Levels of a potential that changes its power, bounded by its classical partition function

In the continuum in three dimensions, H = −∇² + V(r) (ħ = 1, mass ½), with V(r) = 4√(1 + r). Bound the lowest level E for ℓ = 0, 1, 2, 6, 8, 9 and 10, from integrals of the Boltzmann factor e^(−tV). Errors, in brackets, are relative to the kinetic energy.

Bounds are rounded outwards (lower ones down, upper ones up). Errors come from the printed numbers, unless stated otherwise.

Dividing out r^ℓ makes each of these levels a ground state in D = 3 + 2ℓ dimensions. There the classical partition function is Z = cJ/t^(D/2), with J = ∫r^(D−1) e^(−tV) dr and c = 2^(1−D)/Γ(D/2). Golden–Thompson gives e^(−tE) ≤ Z for every t (Symanzik's bound). One can instead bound the kinetic energy by the density's entropy (log-Sobolev), and then use Gibbs' variational principle. That raises the bound to E ≥ (D ln(e/2) − ln Z)/t, which is exact for an oscillator. For comparison, Hardy's inequality gives E ≥ min[V + 0.25(D − 2)²/r²]. From above, ψ = e^(−tV/2) has the energy ⟨V⟩ + 0.25t²⟨V′²⟩, where V′ = 2/√(1 + r). Integrals are enclosed in interval arithmetic, and errors are measured from the middle of a validated node count's interval.

For ℓ = 0, D = 3, c = 1/(2√π) and 7.1069 < E < 7.1070, with a kinetic energy near 0.897.
- Hardy's inequality gives the minimum of V + 0.25/r², at r ≈ 0.69, so E ≥ 5.725 (154%).
- Symanzik, at t = 2: J ≈ 0.00002111 and ln Z ≈ −13.071, so E ≥ 6.535 (64%).
- Log-Sobolev, at t = 1.7: J ≈ 0.00012777, so tE is at least about 0.9206 + 11.0267, and E ≥ 7.027 (8.9%). Numerically, Gibbs' step causes 84% of the unrounded error.
- The trial state, at t = 1.6: ⟨V⟩ ≈ 6.3625 and ⟨V′²⟩ ≈ 1.76644, so E ≤ 7.494 (43%).

The log-Sobolev bound in the other sectors:
ℓ | c | t | J | ln Z | lower
1 | 1/(12√π) | 2.1 | 0.000021452 | −15.6618 | 8.188 (6.6%)
2 | 1/(120√π) | 2.5 | 5.5375×10⁻⁶ | −20.6708 | 9.127 (5.2%)
6 | 1/(17297280√π) | 3.7 | 4.6698×10⁻⁶ | −39.3253 | 11.872 (2.9%)
8 | 1/(17643225600√π) | 4.2 | 0.000023066 | −48.4764 | 12.930 (2.4%)
9 | 1/(670442572800√π) | 4.4 | 0.00010018 | −52.5690 | 13.412 (2.2%)
10 | 1/(28158588057600√π) | 4.6 | 0.00047892 | −56.7349 | 13.867 (2.0%)

The other two lower bounds, the trial state's upper bound, and the true level with its uncertified kinetic energy:
ℓ | Hardy | Symanzik | trial state | E between | ⟨T⟩
1 | 7.32 (80%) | 7.52 (63%) | 8.62 (30%) | 8.2662 and 8.2663 | 1.19
2 | 8.44 (54%) | 8.32 (62%) | 9.53 (23%) | 9.2001 and 9.2002 | 1.42
6 | 11.46 (23%) | 10.70 (60%) | 12.19 (13%) | 11.9313 and 11.9314 | 2.06
8 | 12.57 (18%) | 11.62 (59%) | 13.22 (10%) | 12.9841 and 12.9842 | 2.30
9 | 13.08 (16%) | 12.04 (59%) | 13.69 (9.4%) | 13.4636 and 13.4637 | 2.40
10 | 13.55 (15%) | 12.43 (60%) | 14.13 (8.5%) | 13.9177 and 13.9178 | 2.50

Hardy beats Symanzik for ℓ = 2, 6, 8, 9 and 10, but never beats log-Sobolev here.